Building a superpotential for a rounded cone, one function at a time

In the continuum in three dimensions, H = −∇² + V(r) (ħ = 1, mass ½), with V(r) = 5√(1 + r²). Bound the lowest level E with ℓ = 0 and with ℓ = 1 by factorizing H. Errors are relative to the kinetic energy.

Bounds are rounded outwards (lower ones down, upper ones up). Errors come from the printed numbers, unless stated otherwise.

For ℓ = 0 and any φ(r), let A = d/dr − 1/r + φ. On reduced radial functions H = A†A + L, where L = V + φ′ + 2φ/r − φ², so E ≥ inf L (Barta), as A†A ≥ 0. If the solution of Au = 0 has a finite norm and energy, it gives the upper bound ⟨L⟩. Maximizing inf L is a convex problem. Of 32 candidate terms, each step adds the one that does best and can be rounded and proved in interval arithmetic, with near ties going to the shorter formula. A few of the others, picked by rank, are compared with it, using unrounded and uncertified optima. The tables give each step's bounds, L at a few radii, and the time to round and prove the lower bound. Errors are measured from the middle of the node count's interval.

1. Alone, r e^(−0.04r²) leaves an error of 5.9%. Using r e^(−0.2r) instead would make it about the same, and using r/(25 + r²) instead would make it 1.1 times as large. With φ = 1.34r e^(−0.04r²), L = 5√(1 + r²) + 4.02e^(−0.04r²) − 0.1072r²e^(−0.04r²) − 1.7956r²e^(−0.08r²) ≥ 9.02, tightest at r ≈ 0 and 1.9.
2. Adding r e^(−0.2r) removes 87% of the error. That gain would be 98% as large with r/√(0.25 + r²), 88% with e^(−0.2r) and 63% with 1/r. With φ = 0.9r e^(−0.04r²) + 0.506r e^(−0.2r), L = 5√(1 + r²) + 1.518e^(−0.2r) − 0.1012r e^(−0.2r) + 2.7e^(−0.04r²) − 0.072r²e^(−0.04r²) − 0.256036r²e^(−0.4r) − 0.9108r²e^(−0.04r(5 + r)) − 0.81r²e^(−0.08r²) ≥ 9.116, tightest at r ≈ 0.61 and 1.4.
3. Adding r e^(−0.5r) removes 58% of the error. That gain would be 99.9% as large with r/(25 + r²), under 1% with e^(−2r) and under 1% with a constant. With φ = −0.5r e^(−0.04r²) + 2.84r e^(−0.2r) − 0.9237r e^(−0.5r), φ′ = (0.04r² − 0.5)e^(−0.04r²) + 0.568(5 − r)e^(−0.2r) + 0.46185(r − 2)e^(−0.5r) and L ≥ 9.124, tightest at r ≈ 0.70 and 1.7.
4. Adding r/(0.25 + r²) removes 92% of the error. That gain would be 88% as large with r e^(−2r). With φ = −0.96r e^(−0.04r²) + 3.5498r e^(−0.2r) − 1.1347r e^(−0.5r) − 0.0144r/(0.25 + r²), φ′ = 0.0384(2r² − 25)e^(−0.04r²) + 0.70996(5 − r)e^(−0.2r) + 0.56735(r − 2)e^(−0.5r) + 0.0576(1 + 2r)(2r − 1)/(1 + 4r²)² and L ≥ 9.12943, tightest at r ≈ 0.34, 0.83 and 1.5.

A validated node count gives 9.129903 < E < 9.129904, with a kinetic energy near 1.85.
step | lower | error | upper | error | L(0.2) | L(0.56) | L(0.97) | L(1.5) | L(2) | time
1 | 9.02 | 5.9% | u ∉ L² | – | 9.04 | 9.12 | 9.17 | 9.09 | 9.03 | 10 ms
2 | 9.116 | 0.75% | u ∉ L² | – | 9.154 | 9.117 | 9.120 | 9.120 | 9.224 | 30 ms
3 | 9.124 | 0.32% | u ∉ L² | – | 9.1783 | 9.1265 | 9.1277 | 9.1264 | 9.1299 | 50 ms
4 | 9.12943 | 0.026% | u ∉ L² | – | 9.13364 | 9.12982 | 9.12954 | 9.12948 | 9.13191 | 0.1 s

Refitting without one term multiplies the final unrounded error by 15 (r e^(−0.04r²)), 33 (r e^(−0.2r)), 28 (r e^(−0.5r)) and 13 (r/(0.25 + r²)). At step 4 the dual optimum (uncertified), the lowest-energy distribution that these terms can't rule out, puts probabilities 0.1268, 0.5357, 0.3363 and 0.0012 at r ≈ 0.344, 0.813, 1.57 and 4.09. Its ⟨r⟩ ≈ 1.01 and ⟨V⟩ ≈ 7.28 compare with the true 1.01 and 7.28.

For ℓ = 1, L = V + φ′ + 4φ/r − φ².

1. Alone, r e^(−0.04r²) leaves an error of 4.1%. Using r/(25 + r²) instead would make it 1.1 times as large, and using r e^(−0.2r) instead would make it 1.3 times as large. With φ = 1.295r e^(−0.04r²), L = 5√(1 + r²) + 6.475e^(−0.04r²) − 0.1036r²e^(−0.04r²) − 1.677025r²e^(−0.08r²) ≥ 11.47, tightest at r ≈ 0 and 2.0.
2. Adding r e^(−2r) removes 72% of the error. That gain would be 99% as large with r e^(−r²). With φ = 1.255r e^(−0.04r²) + 0.16r e^(−2r), L = 5√(1 + r²) + 6.275e^(−0.04r²) − 0.1004r²e^(−0.04r²) − 1.575025r²e^(−0.08r²) + 0.8e^(−2r) − 0.32r e^(−2r) − 0.4016r²e^(−r(2 + 0.04r)) − 0.0256r²e^(−4r) ≥ 11.554, tightest at r ≈ 1.6.
3. Adding r/(25 + r²) removes 72% of the error. That gain would be 61% as large with r/√(25 + r²). With φ = −1.59r e^(−0.04r²) + 0.2r e^(−2r) + 71.127r/(25 + r²), φ′ = 0.0636(2r² − 25)e^(−0.04r²) + 0.2(1 − 2r)e^(−2r) − 71.127(5 + r)(r − 5)/(25 + r²)² and L ≥ 11.577, tightest at r ≈ 0.89 and 2.0.

A validated node count gives 11.5860274 < E < 11.5860275, with a kinetic energy near 2.86.
step | lower | error | upper | error | L(0.4) | L(0.91) | L(1.4) | L(1.9) | L(3) | time
1 | 11.47 | 4.1% | u ∉ L² | – | 11.54 | 11.64 | 11.59 | 11.48 | 12.33 | 20 ms
2 | 11.554 | 1.1% | u ∉ L² | – | 11.628 | 11.560 | 11.560 | 11.570 | 12.652 | 50 ms
3 | 11.577 | 0.32% | 11.586057 | 0.0010% | 11.697 | 11.5771 | 11.5862 | 11.5774 | 11.716 | 70 ms

At step 3 the dual optimum (uncertified), the lowest-energy distribution that these terms can't rule out, puts probabilities 0.5354, 0.4642 and 0.0004 at r ≈ 0.947, 1.92 and 6.20. Its ⟨r⟩ ≈ 1.40 and ⟨V⟩ ≈ 8.72 compare with the true 1.40 and 8.72.